Bounds from concavity in the t–J–V model on the ladder with unequal legs at n = 5/6

Spin-½ electrons move on an infinite one-dimensional lattice with sites A and B in each cell, and the operators c are projected so that no site is doubly occupied. Each cell's bonds, with the far end's cell offset in brackets, are of three types:
  α (one leg): A–A(1), with t = 1, V = 3, J = 0.4
  β (the other leg): B–B(1), with t = 0.8, V = 2.4, J = 0.26
  γ (rungs): A–B, with t = 0.25, V = 0.75, J = 0.03
Each site has three bonds.

  H = Σ_bonds [−t T_ij + V n_i n_j + J(S_i·S_j − (1/4) n_i n_j)],

with T_ij = Σ_σ (c†_iσ c_jσ + h.c.), n_i = n_i↑ + n_i↓ and S_i the spin at i. There are n = 5/6 electrons per site, or 5/3 per cell, and e is the ground-state energy per site. Let x = 0.25 be the hopping on the γ bonds. What do energy bounds at other values of x prove about w = ⟨∂H/∂x⟩ per site, in any ground state at x = 0.25?

Bounds on e and w are rounded outwards (lower ones down, upper ones up). Gaps come from the printed numbers.

Here w = −0.5⟨T_ij on γ bonds⟩, averaged over equivalent terms. The ground state at x = 0.25 is a trial state at any other x, so e(x) ≤ e(0.25) + (x − 0.25)w. A lower bound at a larger x therefore limits w from below, and one at a smaller x from above.

Lower bounds come from Anderson's argument. In a symmetry-averaged state equivalent terms have equal means, so one cell of H − μ Σ n_i has the same mean as any cluster operator h with the same total coefficient for each type of term. That mean is at least the lowest level of h over all particle numbers. The coefficients are optimized on the sites A0 B0 A1 B1 A2, and then on A0 B0 A1 B1 A2 B2 A3 B3 A4 B4, there with T_ij and S_i·S_j allowed on further pairs, in 9 s a point. Sites are named by position, so B1 is site B of cell 1. Upper bounds are from matrix-product states of bond dimension up to 56. The gap between the two is given relative to the energy that the upper bound gains over uncorrelated sites, filled at random.

At x = 0.25, with sites numbered from 1 as listed, the coefficients on five sites, at μ = 8.16, round to
  h = −0.36 T_13 − 0.64 T_35 − 0.8 T_24 − 0.12 T_12 − 0.13 T_34 + 0.1 S_1·S_3 + 0.3 S_3·S_5 + 0.26 S_2·S_4 + 0.01 S_1·S_2 + 0.02 S_3·S_4 + 1.05 n_1 n_3 + 1.85 n_3 n_5 + 2.335 n_2 n_4 + 0.81 n_1 n_2 − 0.0675 n_3 n_4 − 2.23 n_1 − 3.61 n_3 − 2.32 n_5 − 4.53 n_2 − 3.63 n_4.
With 0, 1, 2, … electrons the lowest levels are about 0.00, −5.01, −8.95, −10.05, −10.771, −10.770. The proved minimum gives e ≥ [−10.7712 + 8.16 × 5/3]/2 = 1.4144.

At x = 0.5, the coefficients on five sites, at μ = 8.2, round to
  h = −0.19 T_13 − 0.81 T_35 − 0.8 T_24 − 0.23 T_12 − 0.27 T_34 + 0.09 S_1·S_3 + 0.31 S_3·S_5 + 0.26 S_2·S_4 + 0.01 S_1·S_2 + 0.02 S_3·S_4 + 1.13 n_1 n_3 + 1.77 n_3 n_5 + 2.335 n_2 n_4 + 0.81 n_1 n_2 − 0.0675 n_3 n_4 − 2.16 n_1 − 3.63 n_3 − 2.41 n_5 − 4.56 n_2 − 3.64 n_4.
The levels are about 0.00, −5.06, −9.11, −10.27, −10.855, −10.856. The proved minimum gives e ≥ [−10.8559 + 8.2 × 5/3]/2 ≥ 1.4053. A separate certificate, not shown, has less rounded coefficients, and its own minimum over all particle numbers gives 1.4057.

The table's other lower bounds, including all those on 10 sites, come from separate certificates that are not shown. Unless stated otherwise, what follows uses the better lower bound in each row.
x | lower bound, 5 sites | lower bound, 10 sites | upper bound | uncorrelated sites | gap
0 | 1.4174 | 1.5371 | – | – | –
0.0625 | 1.4172 | 1.5367 | – | – | –
0.125 | 1.4167 | 1.5358 | 1.5633 | 2.0755 | 5.4%
0.1875 | 1.4157 | 1.5342 | – | – | –
0.25 | 1.4144 | 1.5321 | 1.5595 | 2.0755 | 5.3%
0.375 | 1.4108 | 1.5264 | – | – | –
0.5 | 1.4057 | 1.5189 | 1.5456 | 2.0755 | 5.0%
0.75 | 1.3918 | 1.4993 | – | – | –
1 | 1.3732 | 1.4750 | – | – | –

The chords from x = 0.25 are:
  to 0: w ≤ (1.5595 − 1.5371)/0.25 ≤ 0.090
  to 0.0625: w ≤ (1.5595 − 1.5367)/0.1875 ≤ 0.122
  to 0.125: w ≤ (1.5595 − 1.5358)/0.125 ≤ 0.190
  to 0.1875: w ≤ (1.5595 − 1.5342)/0.0625 ≤ 0.405
  to 0.375: w ≥ (1.5264 − 1.5595)/0.125 ≥ −0.265
  to 0.5: w ≥ (1.5189 − 1.5595)/0.25 ≥ −0.163
  to 0.75: w ≥ (1.4993 − 1.5595)/0.5 ≥ −0.121
  to 1: w ≥ (1.4750 − 1.5595)/0.75 ≥ −0.113
So −0.113 ≤ w ≤ 0.090, from x = 1 and 0. The trial state has −0.040 (uncertified). With five sites the range is −0.249 to 0.569. The short chord to 0.375 is not the best, and over so small a step the gap 0.0274 amounts to 0.22 in w.

At x = 0.125 the best chords go to 1 and 0: w ≥ (1.4750 − 1.5633)/0.875 ≥ −0.101 and w ≤ (1.5633 − 1.5371)/0.125 ≤ 0.210, against −0.021 in the trial state.
At x = 0.5 the best chords go to 1 and 0: w ≥ (1.4750 − 1.5456)/0.5 ≥ −0.142 and w ≤ (1.5456 − 1.5371)/0.5 ≤ 0.017, against −0.069 in the trial state.
These two ranges overlap, so they do not prove that w changes at all. Concavity also fills in the table: e(0.3125) is at least the average of 1.5321 and 1.5264, so at least 1.5292, and at most 1.5595 + 0.0625 × (0.090) ≤ 1.5652.